The best order of 5 unequal screened charges in a linear harmonic trap

5 classical particles move on the x axis: 1 of kind A (charge q = 1, trap energy 0.5x²), 2 of kind B (charge q = 2, trap energy x²), 1 of kind C (charge q = 3, trap energy 1.5x²) and 1 of kind D (charge q = 4, trap energy 2x²). A pair at distance r adds qq′ exp(−r)/r. Find the order in the ground state, and enclose its energy E₀.

Bounds, including the cost of other orders, are rounded outwards (lower ones down, upper ones up), and the closest rival's energy down and its slack up. Percentages come from the printed bounds.

Clusters first. Write each trap energy as kx²/2. The k total 12, so Lagrange's identity bounds the trap energy below by Σ_pairs kk′r²/24, and each pair can be minimized alone.
pair | number | energy | best r | minimum
AB | 2 | (1/12)r² + 2 exp(−r)/r | 1.779 | 0.4535
AC | 1 | (1/8)r² + 3 exp(−r)/r | 1.779 | 0.6803
AD | 1 | (1/6)r² + 4 exp(−r)/r | 1.779 | 0.9070
BB | 1 | (1/6)r² + 4 exp(−r)/r | 1.779 | 0.9070
BC | 2 | (1/4)r² + 6 exp(−r)/r | 1.779 | 1.3605
BD | 2 | (1/3)r² + 8 exp(−r)/r | 1.779 | 1.8141
CD | 1 | (1/2)r² + 12 exp(−r)/r | 1.779 | 2.7211
So E₀ ≥ 12.47. The sum of a triple's three such pair energies has the minimum (certified as below) ABB 2.222 (×1), ACB 2.951 (×2), ADB 3.662 (×2), ADC 4.997 (×1), BCB 4.470 (×1), BDB 5.445 (×1), BDC 7.184 (×2). Each pair lies in 3 triples, and dividing the total by 3 gives E₀ ≥ 14.90. The 5 clusters of 4, divided by 3, give 17.16.

In a fixed order each pair energy is convex in x′ − x, so it lies above its tangent at trial positions, a constant force qq′ e⁻ʳ(1 + r)/r². The particles then decouple. With G the net force on one from the others, minimizing kx²/2 − Gx gives E ≥ E_trial − Σ (kx − G)²/(2k) for that whole order. Take ABDCB at −2.35, −1.45, −0.33, 0.87, 1.98. For each later particle, a row gives the distance, the pair energy and the force on that particle.
A₁ | 0.9, 0.90349, 1.9074 | 2.02, 0.26268, 0.3927 | 3.22, 0.03723, 0.0488 | 4.33, 0.00608, 0.0075
B₂ | 1.12, 2.33057, 4.4114 | 2.32, 0.25416, 0.3637 | 3.43, 0.03777, 0.0488
D₃ | 1.2, 3.01194, 5.5219 | 2.31, 0.34376, 0.4926
C₄ | 1.11, 1.7814, 3.3863
particle | G | kx | slack
A₁ | −2.3564 | −2.35 | 2.05×10⁻⁵
B₂ | −2.9165 | −2.9 | 6.81×10⁻⁵
D₃ | −1.2104 | −1.32 | 0.00150
C₄ | 2.5481 | 2.61 | 0.000639
B₅ | 3.9352 | 3.96 | 0.000154
The rows' pair energies sum to 1.20948 + 2.6225 + 3.3557 + 1.7814, and the trap adds 10.13730. The minimum for ABDCB is therefore in [19.1039, 19.1064].

trial for ABDCB | lower | upper | gap/E₀
equal spacing 1.1 from −2.5, matched to the equilibrium | 17.7 | 19.3 | 8.4%
equilibrium rounded to 0.1 | 18.83 | 19.15 | 1.7%
equilibrium rounded to 0.01 | 19.1039 | 19.1064 | 0.013%
equilibrium rounded to 0.001 | 19.106067 | 19.106101 | 0.00018%
Measured from the final upper bound, the cluster bounds leave 35%, 22% and 10%.

The closest rival, ABCDB, taken at −2.38, −1.48, −0.47, 0.72, 1.94, has the unbalanced forces 0.034, −0.074, 0.108, −0.094, 0.016, so it can't go below its energy less its slack, 19.1868 − 0.0051 = 19.1817. Certifying all 30 orders (up to reflection) at their equilibria, in interval arithmetic, took 0.04 s. The table has the lowest 14 and the highest two.
rank | order | spacings | E, at least
1 | ABDCB | 0.90, 1.12, 1.19, 1.11 | 19.106098
2 | ABCDB | 0.89, 1.01, 1.19, 1.22 | 19.1865
3 | ACDBB | 1.04, 1.22, 1.08, 0.97 | 19.1983
4 | ACBDB | 1.03, 0.98, 1.05, 1.22 | 19.390
5 | BADCB | 0.79, 0.93, 1.19, 1.11 | 19.404
6 | ADCBB | 1.16, 1.19, 0.97, 0.96 | 19.418
7 | ABDBC | 0.90, 1.12, 1.05, 1.03 | 19.485
8 | BACDB | 0.78, 0.83, 1.18, 1.22 | 19.503
9 | ADBCB | 1.15, 1.06, 0.95, 1.10 | 19.521
10 | ABBDC | 0.89, 0.88, 1.05, 1.28 | 19.542
11 | BCADB | 1.10, 0.79, 0.87, 1.21 | 19.668
12 | BADBC | 0.79, 0.92, 1.05, 1.03 | 19.785
13 | BBDAC | 0.97, 1.07, 0.90, 0.86 | 19.789
14 | BABDC | 0.77, 0.70, 1.04, 1.28 | 19.884
29 | CBBAD | 1.01, 0.81, 0.66, 0.89 | 20.90
30 | CBABD | 1.00, 0.65, 0.65, 1.07 | 20.97
The first equilibrium's energy is at most 19.106099. So 19.106098 ≤ E₀ ≤ 19.106099, and the ground state is ABDCB. Any inequivalent order costs at least 0.080 more, about 0.42% of E₀.